An electron in a hard sphere with a field gradient and a magnetic field

In atomic units and without spin, H = ½(p + A)² − 9(2z² − x² − y²), with A = 5(−y, x, 0), in the continuum ball r < 1, with ψ = 0 at its wall. Enclose E, the lowest level with L_z = 0 and odd parity in z. Levels are counted within that sector.

Bounds are rounded outwards (lower ones and floors down, upper ones up). Gaps come from the printed numbers.

Split off U = −9(2z² − x² − y²) + 12.5(x² + y²), which is at least −18 in the ball. The rest, including 5L_z, separates, and local energies bound its first levels:
level | orbital | at least | with U = −18
1 | 2p | 10.09 | −7.91
2 | 4f | 24.41 | 6.41
3 | 3p | 29.83 | 11.83
4 | 6h | 43.76 | 25.76

Try f = r(1 − r)Y(1, 0), where Y(ℓ, m) are normalized spherical harmonics with Condon–Shortley signs.
  (2z² − x² − y²)Y(1, 0) = r²[(4/5)Y(1, 0) + (6√21/35)Y(3, 0)], and ⟨r²⟩ = 5/12.
  (x² + y²)Y(1, 0) = r²[(2/5)Y(1, 0) − (2√21/35)Y(3, 0)], and ⟨r²⟩ = 5/12.
With ⟨½p²⟩ = 21/2, E ≤ 10.5 − 3 + 25/12 ≤ 9.59, and the variance is 49.88. Temple's bound E ≥ ⟨H⟩ − variance/(ρ − ⟨H⟩) needs a floor ρ under level 2 but above ⟨H⟩, and 6.41 is too low.

To raise it, replace U by sU − 18(1 − s), so that every level rises with s. A floor ρ for one level then stays valid at larger s. There, each negative root of (H − ρ)v = μ(H − ρ)²v in a basis gives a floor ρ + 1/μ for one of the levels below (Lehmann). With 56 polynomials, and each s chosen beforehand from their Ritz values:
s | floor used | new floors, from level 1 | seconds, given the matrices
0.75 | 25.76 for level 4 | 4.28, 19.41, 25.38 | 0.003
1 | 25.38 for level 3 | 8.06, 23.41 | 0.003
With ρ = 23.41 as the floor for level 2, the single function f gives about 9.583 − 49.88/13.83, so E ≥ 5.9. Four orthogonal functions, each normalized, do better:
function | row of H | row of H² | coefficient
r(1 − r)Y(1, 0) | 9.583, 2.285, −4.764, 0 | 141.721, 209.700, −194.067, −81.087 | 50
r(1 − r)(r − 5/8)Y(1, 0) | 2.285, 31.830, −3.690, −3.545 | 209.700, 1552.971, −291.851, −464.514 | −9
r³(1 − r)Y(3, 0) | −4.764, −3.690, 28.256, 11.674 | −194.067, −291.851, 1254.337, 2141.189 | 5
r³(1 − r)(r − 3/4)Y(3, 0) | 0, −3.545, 11.674, 67.822 | −81.087, −464.514, 2141.189, 8760.299 | −1
That mixture has ⟨H⟩ ≈ 23023.002/2607 ≈ 8.831, ⟨H²⟩ ≈ 239050.523/2607 ≈ 91.696 and variance 13.7, so 7.89 ≤ E ≤ 8.84.

Lehmann's lower bound is Temple's for the best mixture. Here it and Ritz's upper bound use polynomials in r, x, y and z that vanish at the wall, and Δ ≈ 15.4 is the distance to level 2.
degree | functions | Lehmann from 23.41 | Ritz | gap/Δ | seconds, given the matrices
2 | 1 | 5.9 | 9.6 | 0.24 | 0.003
3 | 2 | 7.8 | 9.4 | 0.10 | 0.004
4 | 4 | 7.96 | 8.28 | 0.021 | 0.003
5 | 6 | 8.058 | 8.119 | 0.0040 | 0.004
6 | 9 | 8.059 | 8.074 | 9.7e-4 | 0.004
8 | 16 | 8.06124 | 8.06167 | 2.8e-5 | 0.004
10 | 25 | 8.061382 | 8.061407 | 1.6e-6 | 0.004
12 | 36 | 8.06140374 | 8.06140392 | 1.2e-8 | 0.005
The first floor, 6.41, is below E itself.

The best function has ⟨2z² − x² − y²⟩ ≈ 0.497 (f has 0.333) and ⟨x² + y²⟩ ≈ 0.104 (f has 0.167), and its largest weights are 0.9283 on Y(1, 0), 0.0701 on Y(3, 0), 0.0015 on Y(5, 0) and 1.4e-5 on Y(7, 0) (uncertified).

Scaling the applied fields:
factor | steps in s | level 2's floor before | after | lower | upper
0.1 | 1 | 22.61 | 24.20 | 9.8370 | 9.8371
0.3 | 1 | 19.01 | 23.88 | 9.3793 | 9.3794
0.7 | 1 | 11.81 | 23.55 | 8.6084 | 8.6086
1 | 2 | 6.41 | 23.41 | 8.0614 | 8.0615
1.3 | 3 | 1.01 | 23.29 | 7.4713 | 7.4714